Slicing a valley into transverse oscillators

(a) A particle in two dimensions has H = −∇² + V with V = 2x⁴ − 2x² + x²y² (ħ²/2m = 1). E₀ is its lowest energy. Bound E₀ from below by solving for y at fixed x, and from above by a trial state.
(b) As in (a), with V = 2x⁴ − 2x² + 9x²y².

Bounds are rounded outwards (lower ones down, upper ones up). Gaps and percentages come from the rounded numbers as printed.

(a) At fixed x the y oscillator has energy at least |x|. So E₀ is at least the lowest level of a particle on the line, for which now V = 2x⁴ − 2x² + x on x > 0, reflected evenly. Its ground state is even, so work on x > 0. For real W(x), integrating ‖ψ′ + Wψ‖² by parts gives H = A†A + U, with A = d/dx + W and U = V + W′ − W² (W(0) = 0 leaves no boundary term). As A†A ≥ 0, E₀ ≥ inf U, and a number lies under U if the difference can be written with no negative term.

With W = ax, U = 2x⁴ − (a² + 2)x² + x + a, and inf U is largest near a = 0.922. For W = x,
  W′ = 1 and W² = x²
  U = 2x⁴ − 3x² + x + 1
  U − 2/3 = 2x⁴ − 3x² + x + 1/3 = x(x − 3/4)²(2x + 3) + (3/8)(x − 11/12)² + 7/384 ≥ 0
so E₀ ≥ 2/3 > 0.66.

With W = bx² + ax, U = (2 − b²)x⁴ − 2abx³ − (a² + 2)x² + (2b + 1)x + a, and inf U is largest near a = 0.911 and b = 0.432. For W = x²/2 + 9x/10,
  W′ = x + 9/10 and W² = x⁴/4 + 9x³/10 + 81x²/100
  U = 7x⁴/4 − 9x³/10 − 281x²/100 + 2x + 9/10
  U − 9/10 = 7x⁴/4 − 9x³/10 − 281x²/100 + 2x = x(x − 1)²(7x/4 + 1/25) + (64/25)x(x − 7/8)² ≥ 0
so E₀ ≥ 9/10 = 0.9.

Upper bound, in the plane. Under ψ², let x and y be independent Gaussians with variances α and β, and means 0. The Gaussian has ⟨H⟩ = 1/(4α) + 1/(4β) + 6α² − 2α + αβ, and α = 1/3 and β = 1 give E₀ ≤ 3/4 + 1/4 + 1/3 = 4/3 < 1.34.

So 0.90 ≤ E₀ ≤ 1.34, a gap of 25% of the zero-point energy (1.75). Numerically (uncertified) E₀ ≈ 1.249. On the same scale the lower bounds 0.66 and 0.90 miss it by 34% and 20%, and the upper by 5.2%. The problem on the line has its level near 1.166, so slicing causes 24% of the best lower bound's miss.

(b) At fixed x the y oscillator has energy at least 3|x|. So E₀ is at least the lowest level of a particle on the line, for which now V = 2x⁴ − 2x² + 3x on x > 0, reflected evenly.

With W = ax, U = 2x⁴ − (a² + 2)x² + 3x + a, and inf U is largest near a = 1.72. For W = 5x/3,
  W′ = 5/3 and W² = 25x²/9
  U = 2x⁴ − 43x²/9 + 3x + 5/3
  U − 5/3 = 2x⁴ − 43x²/9 + 3x = 2x²(x − 1)² + 4x(x − 61/72)² + 167x/1296 ≥ 0
so E₀ ≥ 5/3 > 1.66.

Upper bound, in the plane. The Gaussian has ⟨H⟩ = 1/(4α) + 1/(4β) + 6α² − 2α + 9αβ, and α = 1/4 and β = 1/3 give E₀ ≤ 1 + 3/4 − 1/8 + 3/4 = 19/8 < 2.38.

So 1.66 ≤ E₀ ≤ 2.38, a gap of 26% of the zero-point energy (2.74). Numerically (uncertified) E₀ ≈ 2.242. On the same scale the lower bound misses it by 21%, and the upper by 5.0%. The problem on the line has its level near 2.057, so slicing causes 32% of the best lower bound's miss.